Temple's bound with a proved gap for a ring of 12 sites in the Hubbard model

The 12 sites have one orbital each, and the 12 bonds are 1–2–…–12 and 1–12. The Hamiltonian is H = −t Σ hᵢⱼ + U Σ nᵢ↑nᵢ↓, where hᵢⱼ = Σσ (c†ᵢσ cⱼσ + h.c.) hops along a bond. Here t = 1 and U = 3, so energies are in units of t.

With six electrons and total spin 0, this finite lattice model has 15,730 multiplets, with energies E₀ ≤ E₁ ≤ …. We bound E₀ from both sides, using only products of the Hamiltonian with vectors.

Bounds are rounded outwards: lower ones (including Temple's ρ) down, and upper ones (the mean energies) up. Differences and percentages come from the printed numbers.

Temple's inequality says that a state with mean energy m and variance σ² gives E₀ ≥ m − σ²/(ρ − m), provided that m < ρ ≤ E₁. It follows from ⟨(H − E₀)(H − ρ)⟩ ≥ 0. A Ritz value for E₁ is an upper bound, so it can't serve as ρ. But the repulsion is positive, so no level Eⱼ falls as U grows, and at U = 0 all are known. The one-electron levels are ±2, ±1.732 (twice), ±1 (twice) and 0 (twice). Listing their occupations from the lowest up, the free singlets begin:

level | occupations | energy
E₀ | 222 | −10.928
E₁–E₄ | 2211, 2121, 22101, … | −10.196
E₅–E₆ | 1221, 12201 | −9.928
E₇–E₁₆ | 2202, 2112, 22011, … | −9.464
E₁₇–E₂₈ | 221001, 1212, 212001, … | −9.196
E₂₉–E₃₃ | 122001, 1220001, 0222, … | −8.928

The free E₁ gives ρ = −10.197, but at U = 3 the best trial state has m = −9.474493, which is above it. So start from E₂₉ ≥ −8.929 and raise U in steps, with the start and the steps planned from the numerical low spectrum up to the final U. Eⱼ ≥ x means that at most j levels lie below x, so finding i of them in a window under x leaves at most j − i below the window, there and at all larger U. Residuals verify each value to 10⁻⁴ (0.6 s in all, without the planning).

U | known | eigenvalues found below that | conclusion
0.3 | E₂₉ ≥ −8.929 | −8.9334, −8.9334, −8.9373, −8.9373, −8.9536, −8.9536, −8.9581, −8.9581, −8.9587, −8.9587, −8.9589, −8.9589 | E₁₇ ≥ −8.959
0.55 | E₁₇ ≥ −8.959 | −8.9997, −9.0148, −9.0452, −9.0452, −9.0578, −9.0578, −9.0886, −9.0886, −9.0922, −9.0922 | E₇ ≥ −9.093
1.3 | E₇ ≥ −9.093 | −9.10994, −9.10994 | E₅ ≥ −9.111
1.65 | E₅ ≥ −9.111 | −9.1195, −9.1195, −9.19594, −9.19594 | E₁ ≥ −9.197

So ρ = −9.197 is valid at U = 3, whereas such a chain from E₇ or E₁₇ is estimated to end near −9.54 or −9.33. The trial states are Lanczos vectors grown from the free ground singlet, which has Σ⟨nᵢ↑nᵢ↓⟩ = 12×0.0625 = 0.7500, and so m ≈ −10.928 + 3×0.7500. The tridiagonal matrix begins with −8.68, −2.35, 0.87, 0.84, 6.98 on its diagonal and 2.14, 3.01, 5.55, 5.16 beside it. Lehmann's bound is Temple's for the vector of the same Krylov space that makes it highest. Widths are shares of the 0.796 that m gains in all.

Lanczos steps | m ≥ E₀ | σ² | ρ − m | Temple | width | Lehmann | width
0 | −8.678 | 4.56 | −0.519 | no bound | – | no bound | –
1 | −9.33149 | 0.7758 | 0.13449 | −15.1 | 725% | −14.7 | 674%
2 | −9.4156 | 0.2785 | 0.2186 | −10.69 | 160% | −10.35 | 117%
3 | −9.455 | 0.149 | 0.258 | −10.04 | 73% | −9.79 | 42%
4 | −9.466 | 0.0416 | 0.269 | −9.63 | 21% | −9.57 | 13%
6 | −9.47355 | 0.00622 | 0.27655 | −9.497 | 2.9% | −9.488 | 1.8%
8 | −9.4743 | 0.000668 | 0.2773 | −9.4768 | 0.31% | −9.4760 | 0.21%
10 | −9.474475 | 0.000102 | 0.277475 | −9.47485 | 0.047% | −9.47470 | 0.028%
12 | −9.474493 | 0.00001943 | 0.277493 | −9.474564 | 0.0089% | −9.474531 | 0.0048%

Taking E₀ ≈ −9.474493, after three steps the upper bound is off by 0.019 and Temple's by 0.57. The inequality allows the admixed states to sit at ρ, 0.277 above E₀, while their typical excitation energy σ²/(m − E₀) is 0.149/0.019 ≈ 7.8. The numerical E₁ ≈ −8.751 in place of ρ would narrow Temple's last bracket by a factor of 2.61. Temple's last bound is −9.474564, and Lehmann's best gives −9.474531 ≤ E₀ ≤ −9.474493. This singlet is nondegenerate, with the next at least 0.277493 higher.